A two-dimensional donor in a disc with a magnetic field: local-energy bounds

In effective atomic units, H = ½(−i∇ + A)² − 1/r acts in the 2D continuum region r < 3, with ψ = 0 at r = 3. The vector potential A_φ = 0.25r describes a uniform field B = 0.5. States go as e^(imφ). Bound E, the lowest level with m = 1, from both sides. Levels are counted within that sector.

Bounds, including intermediate ones, are rounded outwards (lower ones down, upper ones up). Gaps and shortfalls come from the printed numbers.

Here ½(m/r + A_φ)² = 0.5/r² + 0.25 + 0.03125r². The terms 0.25 + 0.03125r² are at least 0.25. Removing the wall at r = 3 lowers every level, to the Coulomb level n = 1 + 1/2 = 3/2, so E ≥ −1²/(2·1.5²) + 0.25 ≥ 0.02777. A share 0.52 of the kinetic energy holds −1/r above its level n = 3/2, −(2/9)/0.52. The other 0.48 sees the empty cavity, whose lowest level exceeds 0.8156, so E ≥ 0.48·0.8156 − (2/9)/0.52 + 0.25 ≥ 0.2141. The tangent 1/r ≤ (15/32)/r² + 8/15 turns the empty cavity's Bessel order 1 into 1/4. That function's first positive zero exceeds 2.78, so E ≥ 2.78²/18 − 8/15 + 0.25 ≥ 0.1460.

Put r = 3x and write the radial function as r f(x). On 0 < x < 1,
  Hf = [−16x f″ − 48f′ − (96 − 72x − 81x³)f]/(288x).
The boundary condition is f(1) = 0. If f > 0 inside, E lies between the extremes of the local energy e = Hf/f (Barta). For e to stay finite, f needs f′(0) = −2f(0) (the cusp) and f″(1) = −3f′(1).

Degree 3 allows:
  f = (1 − x)(7 − 7x + 2x²) = 7 − 14x + 9x² − 2x³,
  f′ = −14 + 18x − 6x²,
  f″ = 18 − 12x,
  288x·Hf = 696x − 1392x² + 1407x³ − 1278x⁴ + 729x⁵ − 162x⁶,
  e = (232 − 232x + 237x² − 189x³ + 54x⁴)/(672 − 672x + 192x²).
Expand both polynomials in x^j(1 − x)^(4 − j):
j | numerator | denominator | ratio
0 | 232 | 672 | 0.345
1 | 696 | 2016 | 0.345
2 | 933 | 2208 | 0.423
3 | 517 | 1056 | 0.490
4 | 102 | 192 | 0.531
The denominators are positive, so f has no other zero and e is a weighted mean of the ratios. Rows 0 and 4, rounded outwards, prove 0.345 ≤ E ≤ 0.532.

Degree 7 does better:
  f = (1 − x)(214 − 214x + 32x² + 12x³ + 39x⁴ − 36x⁵ + 9x⁶) = 214 − 428x + 246x² − 20x³ + 27x⁴ − 75x⁵ + 45x⁶ − 9x⁷,
  f′ = −428 + 492x − 60x² + 108x³ − 375x⁴ + 270x⁵ − 63x⁶,
  f″ = 492 − 120x + 324x² − 1500x³ + 1350x⁴ − 378x⁵,
  288x·Hf = 25008x − 49632x² + 26598x³ + 3300x⁴ − 5490x⁵ − 2268x⁶ + 6291x⁷ − 6723x⁸ + 3645x⁹ − 729x¹⁰,
  e = (8336 − 8208x + 658x² + 1758x³ − 72x⁴ − 828x⁵ + 1269x⁶ − 972x⁷ + 243x⁸)/(20544 − 20544x + 3072x² + 1152x³ + 3744x⁴ − 3456x⁵ + 864x⁶).
Expand both polynomials in x^j(1 − x)^(8 − j):
j | numerator | denominator | ratio
0 | 8336 | 20544 | 0.40576
1 | 58480 | 143808 | 0.40665
2 | 176610 | 434496 | 0.40647
3 | 300154 | 738624 | 0.40637
4 | 314828 | 774624 | 0.40643
5 | 209160 | 515904 | 0.40542
6 | 86843 | 214368 | 0.40511
7 | 20764 | 51072 | 0.40656
8 | 2184 | 5376 | 0.40625
Rows 6 and 1, rounded outwards, prove 0.40511 ≤ E ≤ 0.40666. Subdivision sharpens that to 0.40576 ≤ E ≤ 0.40640, with e least at x = 0.

The next level in the sector is Δ ≈ 1.77 higher. Polynomials fitted to flatten e about a numerical solution's energy, checked exactly, give:
degree | lower | upper | gap/Δ | seconds
5 | 0.401 | 0.414 | 0.0073 | 0.007
7 | 0.40608 | 0.40621 | 7.3e-5 | 0.009
9 | 0.4061436 | 0.4061467 | 1.8e-6 | 0.01
11 | 0.406145119 | 0.406145209 | 5.1e-8 | 0.02

At E ≈ 0.40615 the eigenfunction's series begins 1 − 2x + 1.15x² − 0.0847x³ + 0.0976x⁴ − 0.299x⁵, and f/214 begins 1 − 2x + 1.15x² − 0.0935x³ + 0.126x⁴ − 0.350x⁵. The printed f of degree 7 has ⟨r⟩ ≈ 1.458, against 1.458 for the eigenfunction (both uncertified). Its bounds are 3.6e-4 Δ apart, while its mean energy is only 1.2e-8 Δ above E (from unrounded values). The comparison bounds fall short of the best upper bound by 0.21 Δ (free atom), 0.11 Δ (shared kinetic energy) and 0.15 Δ (inverse-square tangent).

The sector's lowest level of H + g/r is concave in g, with slope ⟨1/r⟩. Local-energy bounds put it above 0.4871 at g = 0.1, above 0.3235 at g = −0.1 and below 0.4062 at g = 0. The two chords give 0.809 ≤ ⟨1/r⟩ ≤ 0.827.